Anticommutation bounds for the Γ model on a 16-site fragment of the square lattice

With Pauli matrices X, Y, Z on 16 sites, H is the sum of
−YᵢZⱼ − ZᵢYⱼ on i–j = 3–10, 4–5, 6–13, 7–14, 8–9, 11–12, 15–16
−XᵢZⱼ − ZᵢXⱼ on i–j = 1–3, 4–11, 5–6, 7–8, 9–16, 12–13, 14–15
−XᵢYⱼ − YᵢXⱼ on i–j = 2–9, 3–4, 5–12, 6–7, 8–15, 10–11, 13–14
Bound its lowest eigenvalue E₀.

Bounds, including those on the stars' eigenvalues, are rounded outwards (lower ones down, upper ones up). Percentages come from the printed bounds.

The 42 terms alone give E₀ ≥ −42×1 = −42. If strings P anticommute in pairs, (Σ cP)² = Σ c². Split H into such groups, and add up their minima:
  −Y₃Z₁₀ − X₁Z₃ − X₃Y₄ ≥ −√3
  −Z₃Y₁₀ − Z₁X₃ − Y₃X₄ ≥ −√3
  −Y₄Z₅ − X₅Z₆ − Y₅X₁₂ ≥ −√3
  −Z₄Y₅ − Z₅X₆ − X₅Y₁₂ ≥ −√3
  −Y₆Z₁₃ − Z₁₂X₁₃ − Y₁₃X₁₄ ≥ −√3
  −Z₆Y₁₃ − X₁₂Z₁₃ − X₁₃Y₁₄ ≥ −√3
  −Y₇Z₁₄ − Z₇X₈ − Y₆X₇ ≥ −√3
  −Z₇Y₁₄ − X₇Z₈ − X₆Y₇ ≥ −√3
  −Y₈Z₉ − X₉Z₁₆ − X₂Y₉ ≥ −√3
  −Z₈Y₉ − Z₉X₁₆ − Y₂X₉ ≥ −√3
  −Y₁₁Z₁₂ − X₄Z₁₁ − Y₁₀X₁₁ ≥ −√3
  −Z₁₁Y₁₂ − Z₄X₁₁ − X₁₀Y₁₁ ≥ −√3
  −Y₁₅Z₁₆ − X₁₄Z₁₅ − Y₈X₁₅ ≥ −√3
  −Z₁₅Y₁₆ − Z₁₄X₁₅ − X₈Y₁₅ ≥ −√3
So E₀ ≥ −14×√3 ≥ −24.249.

Or split H into stars, each with half of each of one site's bonds. Their lowest eigenvalues are at least −1 for {1,2}, −1.708 for {3…9,11…15} and −1.367 for {10,16}, so E₀ ≥ −25.23.

From above, take a stabilizer state with Y₄Z₅ = Z₄Y₅ = X₁Z₃ = Z₁X₃ = X₉Z₁₆ = Z₉X₁₆ = X₁₂Z₁₃ = Z₁₂X₁₃ = Z₁₄X₁₅ = X₆Y₇ = Y₆X₇ = Y₈X₁₅ = X₁₀Y₁₁ = Y₁₀X₁₁ = +1. The other 28 terms average 0, as each anticommutes with one of these (Y₃Z₁₀ with X₁Z₃, Z₃Y₁₀ with Z₁X₃, Y₆Z₁₃ with Z₁₂X₁₃, Z₆Y₁₃ with X₁₂Z₁₃, Y₇Z₁₄ with Y₆X₇, Z₇Y₁₄ with Z₁₄X₁₅, Y₈Z₉ with X₉Z₁₆, Z₈Y₉ with X₉Z₁₆, …). So E₀ ≤ −14×1 = −14.

A Lanczos vector on 65,536 states certifies E₀ ≤ −21.90098. Relative to that upper bound, the groups are 11% off, the stars 15% and the stabilizer state 36%. A moment bound minimizes ⟨H⟩ requiring only ⟨O†O⟩ ≥ 0, for O in the span of 1 and:
  the 48 single Paulis (1080 moments after symmetry, 0.5 s): no gain over −42
  the 42 terms, knowing only which anticommute (Lovász): E₀ ≥ −24.249, 11% off
  the terms, with their true products (789 moments, 0.3 s): E₀ ≥ −24.249, 11% off

Uncertified means of each type of term:
term | Lovász | last relaxation | a ground state
YZ | 0.577 | 0.577 | 0.510
ZY | 0.577 | 0.577 | 0.525
XZ | 0.577 | 0.577 | 0.551
ZX | 0.577 | 0.577 | 0.534
XY | 0.577 | 0.577 | 0.502
YX | 0.577 | 0.577 | 0.507